Bottom of the lowest band, from local energies, in a centred rectangular lattice with plane group cm

A particle in the infinite continuum has H = −∇² + V, where

V = −8 C₁ + 4 C₂
C₁ = cos x sin y
C₂ = sin 2y

The coordinates are the phases bᵢ·r of the conventional cell's reciprocal basis, so ∇² = ∂x² + 1.5∂y², with energies in units of ħ²b₁²/2m. Reciprocal vectors G = (h, j) have integer entries with h + j even, and |G|² = h² + 1.5j². Bound the least energy E₀, which is measured from V's mean.

Bounds are rounded outwards (lower ones down, upper ones up). Percentages come from the printed numbers.

Term by term V ≥ −(8×1 + 4×1) = −12, and subdividing the cell proves V ≥ v = −10.4. To improve on E₀ ≥ −10.4, write H = (∇ + ∇S)†·(∇ + ∇S) + ε, with S real and periodic. Here ε = V + ∇²S − |∇S|² is the local energy of exp(−S). The first term is nonnegative and annihilates exp(−S), so min ε ≤ E₀ ≤ max ε (Barta).

Build S from C₁ and C₂. Each symmetrized wave C below has −∇²C = tC, so its coefficient in ∇Cᵢ·∇Cⱼ is that in CᵢCⱼ times (tᵢ + tⱼ − t)/2.

wave | t | size at most
C₁ | 2.5 | 1
C₂ | 6 | 1
C₃ = cos x cos y | 2.5 | 1
C₄ = cos 2x | 4 | 1
C₅ = cos 2y | 6 | 1
C₆ = cos 2x cos 2y | 10 | 1
C₇ = cos x cos 3y | 14.5 | 1
C₈ = cos 4y | 24 | 1

C₁² = 1/4 + (1/4) C₄ − (1/4) C₅ − (1/4) C₆, so |∇C₁|² = 5/8 + (1/8) C₄ + (1/8) C₅ + (5/8) C₆
C₁C₂ = (1/2) C₃ − (1/2) C₇, so ∇C₁·∇C₂ = (3/2) C₃ + (3/2) C₇
C₂² = 1/2 − (1/2) C₈, so |∇C₂|² = 3 + 3 C₈

For S = s₁C₁ + s₂C₂, ε has mean −0.625 s₁² − 3 s₂², and its terms include C₁ times −8 − 2.5 s₁ and C₂ times 4 − 6 s₂.

The coefficients −3.2 and 2/3 would make ∇²S cancel V. Tuned for a term-by-term estimate, S = 0.5 C₂ gives
ε = −0.75 − 8 C₁ + C₂ − 0.75 C₈.
The waves add up to at most 9.750 in size, so E₀ ≥ −10.50, which is no better than v.

Tuned for the true minimum, S = −0.97 C₁ + 0.38 C₂ gives
ε = −1.0212625 − 5.575 C₁ + 1.72 C₂ + 1.1058 C₃ − 0.1176125 C₄ − 0.1176125 C₅ − 0.5880625 C₆ + 1.1058 C₇ − 0.4332 C₈.
At (0, π/2), ε ≈ −6.44, and subdivision proves −6.53 ≤ ε ≤ 6.4 everywhere.

Since min ε is concave in S, it can be maximized numerically, and then proved by subdivision. The listed waves join S in order of their terms' sizes in the last ε above. The shortfall is measured from the upper end of −5.0943 ≤ E₀ ≤ −5.0942, which Ritz's method and a Schur complement give in 464 fully symmetric functions (the ground state is positive, so it has that symmetry).

waves in S | rounded coefficients of C₁, C₂ | E₀ ≥ | relative shortfall | time
C₁ and C₂ | −0.97, 0.38 | −6.52 | 28% | 32 ms
+ C₃, C₇ | −1.5, 0.28 | −5.63 | 11% | 57 ms
+ C₄, C₅, C₆, C₈ | −1.4, 0.39 | −5.43 | 6.6% | 73 ms
+ 8 more from the previous row's ε | −1.4, 0.49 | −5.23 | 2.7% | 0.2 s
+ 16 more from the previous row's ε | −1.6, 0.51 | −5.136 | 0.82% | 0.9 s

The dual of the first row minimizes the energy over densities subject only to the uncertainty relation ⟨−∇²⟩ ≥ (25/16) ⟨C₁⟩²/⟨5/8 + (1/8) C₄ + (1/8) C₅ + (5/8) C₆⟩ and those for other mixtures of C₁ and C₂. These means are uncertified:

mean of | relaxed density | ground state
C₁ | 0.70 | 0.67
C₂ | −0.61 | −0.51
−∇² | 1.5 | 2.3

Second-order perturbation theory gives −8²×(1/4)/2.5 − 4²×(1/2)/6 ≈ −7.733, which is provably too low, by about 52% of |E₀|.